How much do the electrons of Gd⁴⁴⁺ repel?

Gd⁴⁴⁺ (calcium-like gadolinium) has 20 electrons and a fixed nucleus, with H = Σᵢ(−½∇ᵢ² − 64/rᵢ) + W (continuum, nonrelativistic, atomic units), where W sums 1/rᵢⱼ over 190 pairs. Bound ⟨W⟩ and ⟨Σ1/rᵢ⟩ in an exact ground state, of energy E.

Bounds are rounded outwards (lower ones down, upper ones up). The gap and percentages come from the printed numbers.

The Hartree–Fock determinant [Ar] 3d² ³F gives E ≤ −9180. So for any number t, a lower bound L on H + tW gives, in the ground state, t⟨W⟩ ≥ L − E ≥ L + 9180. Smearing the 20 electrons to Gaussians of width s lowers their repulsion, and their difference from a screening charge (charges q shaped like exp(−r²/a²)) has a positive Coulomb energy. Dropping that square gives Onsager's inequality W ≥ Σᵢu(rᵢ) − D, with u(r) = maxₛ[Σq erf(r/√(a² + s²))/r − 1/(√(2π)s)] and D = ΣΣqq′/√(π(a² + a′²)). That leaves independent electrons, whose lowest levels we add up. At t = 0, (q, a) = (1.9, 0.024), (6.6, 0.07), (11.4, 0.2) gives D ≤ 1280.71 (the unrounded sum of self-energies near 60.0, 248, 259 and cross terms near 191, 121, 401). At a few radii, with one term for each Gaussian and the smeared electron's self-energy last, adding the terms as rounded:

r | best s | u(r) | screened charge 64 − ru
0.01 | 0.016 | 71 + 103 + 64 − 25 = 213 | 61.9
0.02 | 0.018 | 62 + 100 + 64 − 22 = 204 | 59.9
0.05 | 0.027 | 36.1 + 86.3 + 62.5 − 14.8 = 170.1 | 55.5
0.1 | 0.044 | 18.9 + 60.2 + 58.2 − 9.1 = 128.2 | 51.2
0.2 | 0.081 | 9.5 + 32.7 + 46.2 − 4.9 = 83.5 | 47.3
0.5 | 0.22 | 3.79 + 13.17 + 22.40 − 1.81 = 37.55 | 45.2

Lower bounds on the filled levels of −½∇² − 64/r + u are 1s² −1848.49, 2s² −376.88, 2p⁶ −365.59, 3s² −144.11, 3p⁶ −139.47, 3d² −131.51, so E ≥ −8032.34 − 1280.71 ≥ −9314. That gap, 134 or 1.5% of the upper bound's size, gets divided by t, so t can't be small, while a large t distorts the atom.

The ground state's kinetic energy is |E| (virial theorem), so rescaling it gives the sharper 2|E| − t⟨W⟩ ≤ 2√(|E||L|). As |E| − √(|E||L|) grows with |E| here, 9180 may stand for |E|. The table shows both versions.

t | L | ⟨W⟩, plain | ⟨W⟩, rescaled
−1 | −10468 | ≤ 1288 | ≤ 1246
−0.95 | −10407 | ≤ 1292 | ≤ 1252
−0.7 | −10109 | ≤ 1328 | ≤ 1296
−0.5 | −9875 | ≤ 1390 | ≤ 1365
−0.2 | −9534 | ≤ 1770 | ≤ 1754
0.3 | −8992 | ≥ 626 | ≥ 629
0.7 | −8583 | ≥ 852 | ≥ 867
1 | −8290 | ≥ 890 | ≥ 912
1.5 | −7830 | ≥ 900 | ≥ 935
2 | −7408 | ≥ 886 | ≥ 933
3 | −6716 | ≥ 821 | ≥ 885

At t = −1, the repulsion is gone, and L = −64²(2/2 + 8/8 + 10/18). Hence ⟨W⟩ ≤ 2(9180 − √(9180 × 10468))/(−1) ≤ 1246.

At t = 1.5, with u and D multiplied by 2.5, (q, a) = (2, 0.026), (7, 0.081), (10.9, 0.28) gives 2.5D ≤ 2601.34 (the unrounded sum of self-energies near 153, 603, 423 and cross terms near 464, 219, 738) and, per electron, the lower bounds 1s² −1613.64, 2s² −217.69, 2p⁶ −194.79, 3s² −47.99, 3p⁶ −40.69, 3d² −28.16, so H + tW ≥ −5227.84 − 2601.34 ≥ −7830. Hence ⟨W⟩ ≥ 2(9180 − √(9180 × 7830))/1.5 ≥ 935.

So 935 ≤ ⟨W⟩ ≤ 1246, around the determinant's 1209. The width is 26% of that value and 2.3 times the energy gap, and rescaling removed 20% of the plain interval. The virial theorem also gives 64⟨Σ1/rᵢ⟩ = ⟨W⟩ + 2|E|, so ⟨Σ1/rᵢ⟩ is between (935 + 18360)/64 ≥ 301.4 and (1246 + 18628)/64 ≤ 310.6. The determinant has 2 × 63.47 + 2 × 14.91 + 6 × 14.89 + 2 × 6.05 + 6 × 5.97 + 2 × 5.89 ≈ 305.8, subshell by subshell. The ratio of repulsion to nuclear attraction, ⟨W⟩/(⟨W⟩ + 2|E|), lies between 0.047 and 0.064.